Two-sided bounds on the π ionization energies of acrylonitrile

Acrylonitrile, C₃H₃N, is the planar all-trans zigzag CH₂–CH(CN), numbered 1 to 2 in that order, with C3–N4 on C2. Its chain bonds lie in the yz plane at ±30° to +y, with the even atoms towards +z, and all its angles are 120° (180° at a triple bond), with the zigzag continued by the CN on C2. It has C1–C2 = 1.34, C2–C3 = 1.43, C3–N4 = 1.16 and C–H = 1.09 Å. Ĥ is the Coulomb Hamiltonian of 4 π electrons (24 more are frozen) in 4 orbitals: π₁² π₂² of Hartree–Fock (RHF) in cc-pVDZ, and the 2 virtual π combinations closest to the STO-3G space. Its rounded integrals define a finite-basis problem, not the continuum one. Energies are in eV, with totals counted from E(RHF) = −169.780 Eh. The Fock levels are π₁ −14.04 (40% on C3), π₂ −10.70 (36% on C1), π₃ 5.07 (46% on C1) and π₄ 10.96 (42% on C3). Percentages are uncertified weights of orbitals on atoms and, below, of vectors in excitations i → a of the RHF determinant (only the largest are listed).

ψ is the lowest of 20 ¹A′ states (in Cs). Bound the vertical ionization energies I₁ ≤ I₂ ≤ …, counted within each symmetry, to ²A″ states of C₃H₃N⁺ in the same orbitals, with trial spaces of up to n + 1 holes and n particles (1h, 2h1p, …) and sharp floors under higher levels. Bounds are rounded outwards. Widths are taken from the printed bounds; other table entries, intermediate steps and diagnostics use unrounded values.

As exceptions, the intervals for I + ε and comparisons between bounds come from the printed numbers. In the tables, the Ritz value θ₁ is an upper bound, and so is rounded up.

A converged Temple bound fixes ψ's energy at −1.4163. Counted from there, Ritz values θ_j are upper bounds on I_j. Let W be the Gram matrix of their residuals, with W₁₁ = σ₁². Let β_m be level m + 1, rounded down after an untimed diagonalization and proved by a Cholesky factorization, so that I_(m+1) ≥ β_m. If θ_m < β_m, the eigenvalues of the m×m matrix θ_j δ_jk − W_jk/√((β_m − θ_j)(β_m − θ_k)) are lower bounds on I₁ to I_m (Lehmann; Temple for m = 1).

²A″ has 20 states, beginning with 95% π₂ hole, 86% π₁ hole, 77% π₂² → π₃ and 40% π₂² → π₄, and β₁ = 14.00, β₂ = 18.00 and β₃ = 20.76. The bare π₂ hole has θ = 10.700 + 1.416, and 27% of its variance is from 2h1p terms; its largest part is 24% π₁ π₂² → π₃ π₄. At 2h1p, θ₁ = 11.708, θ₂ = 14.568, W₁₁ = 13.84, W₂₂ = 11.25 and |W₁₂| = 2.531. Temple gives I₁ ≥ 11.708 − 13.84/(14.00 − 11.708) ≈ 5.66. For m = 2 the diagonal is 11.708 − 13.84/6.292 = 9.51 and 14.568 − 11.25/3.432 = 11.29, and the coupling 2.531/√(6.292×3.432) = 0.545, so I₁ ≥ 9.35 and I₂ ≥ 11.44.
space | size | ms | θ₁ | σ₁ | I₁ ≥ (m = 1) | I₁ ≥ (m = 2) | I₁ ≥ (m = 3) | I₂ without β₁
1h | 2 | 0.3 | 12.12 | 4.58 | 0.99 | 6.87 | – | [8.61, 15.46]
2h1p | 10 | 0.5 | 11.71 | 3.72 | 5.66 | 9.35 | 10.09 | [12.04, 14.57]
3h2p | 18 | 0.4 | 11.1492 | 0.210 | 11.1336 | 11.1425 | 11.1442 | [13.992, 14.015]
At 2h1p, m = 3 is 3.7 times as tight as Temple.

The best bounds, including those from β, compare with Koopmans' theorem (ε is the Fock level, as rounded) as follows, for the distinct tabulated levels enclosed to within 2 eV:
state | largest part | I | width/I | Koopmans' −ε | I + ε
1 ²A″ | 95% π₂ hole | [11.1442, 11.1492] | 0.045% | 10.70 | [0.4442, 0.4492]
2 ²A″ | 86% π₁ hole | [14.00, 14.015] | 0.11% | 14.04 | [−0.040, −0.025]